Classical spins with Kitaev and off-diagonal terms on the pyrochlore lattice, with J₁, K₁, Γ₁ and J₂

The infinite pyrochlore lattice has sites (0,0,0), (1,1,0), (1,0,1), (0,1,1), repeated with periods (2,2,0), (2,0,2) and (0,2,2), with metric R² = x² + y² + z². Each site has a classical unit vector S in three dimensions, and each pair of class 1 has the energy J₁ S·S′ + K₁ S_γS′_γ − Γ₁ n_αn_β(S_αS′_β + S_βS′_α) and each pair of class 2 has the energy J₂ S·S′. For the separation (x, y, z) from S to S′, n is the shortest integer vector along it, γ is the axis on which n vanishes, and α, β are the axes on which n is not zero.

class | R² | example | pairs per site
1 | 2 | (0,0,0) to (1,1,0) | 3
2 | 6 | (0,0,0) to (2,−1,1) | 6

Bound the ground-state energy per site, E₀, for (J₁, K₁, Γ₁, J₂) = (2, −6, 5, 1), (4, −1, 5, −3), (−2, 3, 5, −3) and (−3, 3, −3, 1).

Decimal bounds are rounded outwards (lower ones down, upper ones up). Gaps come from the printed bounds.

The Luttinger–Tisza method relaxes |S| = 1 on every site to ⟨|S|²⟩ = 1 on average. The energy is then a quadratic form in Fourier modes, so E₀ ≥ min λ(k), where λ is the lowest eigenvalue of Λ = ½ Σ M e^(ik·r), summed over the separations r from one sublattice to another, with M the matrix of a bond S·MS′. Here k·r = ux + vy + wz, and the sublattices are those of (0,0,0), (0,1,1), (1,0,1) and (1,1,0). The nonzero upper entries are
Λ(1x,2x) = J₁ cos(v+w) + K₁ cos(v+w) + J₂(cos(2u+v−w) + cos(2u−v+w))
Λ(1x,3x) = Λ(1z,3z) = J₁ cos(u+w) + J₂(cos(u+2v−w) + cos(u−2v−w))
Λ(1x,3z) = Λ(1z,3x) = −Γ₁ cos(u+w)
Λ(1x,4x) = Λ(1y,4y) = J₁ cos(u+v) + J₂(cos(u−v+2w) + cos(u−v−2w))
Λ(1x,4y) = Λ(1y,4x) = −Γ₁ cos(u+v)
Λ(1y,2y) = Λ(1z,2z) = J₁ cos(v+w) + J₂(cos(2u+v−w) + cos(2u−v+w))
Λ(1y,2z) = Λ(1z,2y) = −Γ₁ cos(v+w)
Λ(1y,3y) = J₁ cos(u+w) + K₁ cos(u+w) + J₂(cos(u+2v−w) + cos(u−2v−w))
Λ(1z,4z) = J₁ cos(u+v) + K₁ cos(u+v) + J₂(cos(u−v+2w) + cos(u−v−2w))
Λ(2x,3x) = Λ(2y,3y) = J₁ cos(u−v) + J₂(cos(u+v+2w) + cos(u+v−2w))
Λ(2x,3y) = Λ(2y,3x) = Γ₁ cos(u−v)
Λ(2x,4x) = Λ(2z,4z) = J₁ cos(u−w) + J₂(cos(u+2v+w) + cos(u−2v+w))
Λ(2x,4z) = Λ(2z,4x) = Γ₁ cos(u−w)
Λ(2y,4y) = J₁ cos(u−w) + K₁ cos(u−w) + J₂(cos(u+2v+w) + cos(u−2v+w))
Λ(2z,3z) = J₁ cos(u−v) + K₁ cos(u−v) + J₂(cos(u+v+2w) + cos(u+v−2w))
Λ(3x,4x) = J₁ cos(v−w) + K₁ cos(v−w) + J₂(cos(2u+v+w) + cos(2u−v−w))
Λ(3y,4y) = Λ(3z,4z) = J₁ cos(v−w) + J₂(cos(2u+v+w) + cos(2u−v−w))
Λ(3y,4z) = Λ(3z,4y) = Γ₁ cos(v−w)

Symmetric points of the zone, with some exact eigenvalues, are:
k₁ = (0°, 0°, 0°): −J₁ − K₁ − Γ₁ − 2J₂ (×3), K₁ − J₁ − Γ₁ − 2J₂ (×2), K₁ + 2Γ₁ − J₁ − 2J₂, and six more
k₂ = (90°, 0°, 0°): J₁ − Γ₁ − 2J₂ (×2), J₁ + K₁ − 2J₂ (×2), J₁ + Γ₁ − 2J₂ (×2), 2J₂ − J₁ − Γ₁ (×2), 2J₂ − J₁ − K₁ (×2), Γ₁ + 2J₂ − J₁ (×2)
k₃ = (90°, 45°, 0°)
k₄ = (45°, 45°, 45°): −J₁ − K₁ − Γ₁, 0 (×3), and eight more

For (2, −6, 5, 1), the largest singular value of M is 7 in class 1 and 1 in class 2, so term by term E₀ ≥ −3·7 − 6·1 = −27.
In floating point, λ = −15, −6, −7.2990, −9.4658 at the symmetric points. The least found is −15, at k₁. A grid of N steps along each reciprocal period misses at most B(2π/N)²/8, where B sums bounds on Λ's second derivatives in those phases. With B = 18, the grids N = 8, 64, 8192 (refined only where needed, in interval arithmetic) each have the least λ = −15, and so prove E₀ ≥ −16.4, −15.022, −15.0001, in 2 s.
Coplanar spins with periods (2,2,0), (2,0,2), (0,2,2), pointing along [−1,1,0] at (0,0,0); [1,−1,0] at (1,1,0); [1,1,0] at (1,0,1); [−1,−1,0] at (0,1,1), have energies per site, coupling by coupling, of (−2, −6, −5, −2) and E = −15. So −15.0001 ≤ E₀ ≤ −15. Relative to the size of the upper bound, the gaps were 80% (terms) and 0.00067% (Luttinger–Tisza, all from the grid and rounding).

For (4, −1, 5, −3), the largest singular value of M is 9 in class 1 and 3 in class 2, so term by term E₀ ≥ −3·9 − 6·3 = −45.
Here λ = −9.8078, −15, −14.7611, −9.2243 at the symmetric points. The least found is −15.3164, at k = (90°, 16.9°, 16.9°). With B = 117/4, the grids N = 8, 64, 8192 have the least λ = −15.1904, −15.3164, −15.31636, and so prove E₀ ≥ −17.5, −15.352, −15.3164, in 20 s. The eigenvector there would need |S|² = (1.75, 1.75, 0.25, 0.25) on the sublattices.
Coplanar spins with periods (2,0,2), (2,0,−2), (0,4,0), pointing along [1,0,−1] at (0,0,0), (3,2,1); [1,0,1] at (1,1,0), (2,3,1); [−1,0,1] at (1,0,1), (2,2,0); [−1,0,−1] at (0,1,1), (3,3,0), have energies (−4, 0, −5, −6) and E = −15. So −15.3164 ≤ E₀ ≤ −15. The gaps were 200% (terms) and 2.1% (Luttinger–Tisza).

For (−2, 3, 5, −3), the largest singular value of M is 7 in class 1 and 3 in class 2, so term by term E₀ ≥ −3·7 − 6·3 = −39.
Here λ = −22.5367, −9, −9.8904, −7.2318 at the symmetric points. The least found is −22.5367, at k₁. With B = 111/4, the grids N = 8, 64, 8192 each have the least λ = −22.5367, and so prove E₀ ≥ −24.7, −22.571, −22.5368, in 1 s.
Noncoplanar spins with periods (2,2,0), (2,0,2), (0,2,2), pointing along [150,150,977] at (0,0,0); [−150,−150,977] at (1,1,0); [150,−150,977] at (1,0,1); [−150,150,977] at (0,1,1), have energies (−5.6398, 2.7299, −2.7073, −16.9195) and E ≤ −22.5367. So −22.5368 ≤ E₀ ≤ −22.5367. The gaps were 73% (terms) and 0.00044% (Luttinger–Tisza, all from the grid and rounding).

For (−3, 3, −3, 1), the largest singular value of M is 6 in class 1 and 1 in class 2, so term by term E₀ ≥ −3·6 − 6·1 = −24.
Here λ = −7.4244, −8, −7.4220, −9 at the symmetric points. The least found is −9, at k₄. With B = 27/2, the grids N = 8, 64, 8192 each have the least λ = −9, and so prove E₀ ≥ −10.1, −9.017, −9.0001, in 9 s. The eigenvector at (45°, 45°, 45°) would need |S|² = (0, 4/3, 4/3, 4/3) on the sublattices.
Noncoplanar spins, optimized in the 16-site cell with periods (2,0,2), (2,4,−2), (−2,4,2) (directions not listed), have energies (−4.6312, 0.8251, −4.6300, −0.2128) and E ≤ −8.6489. So −9.0001 ≤ E₀ ≤ −8.6489. The gaps were 177% (terms) and 4.1% (Luttinger–Tisza).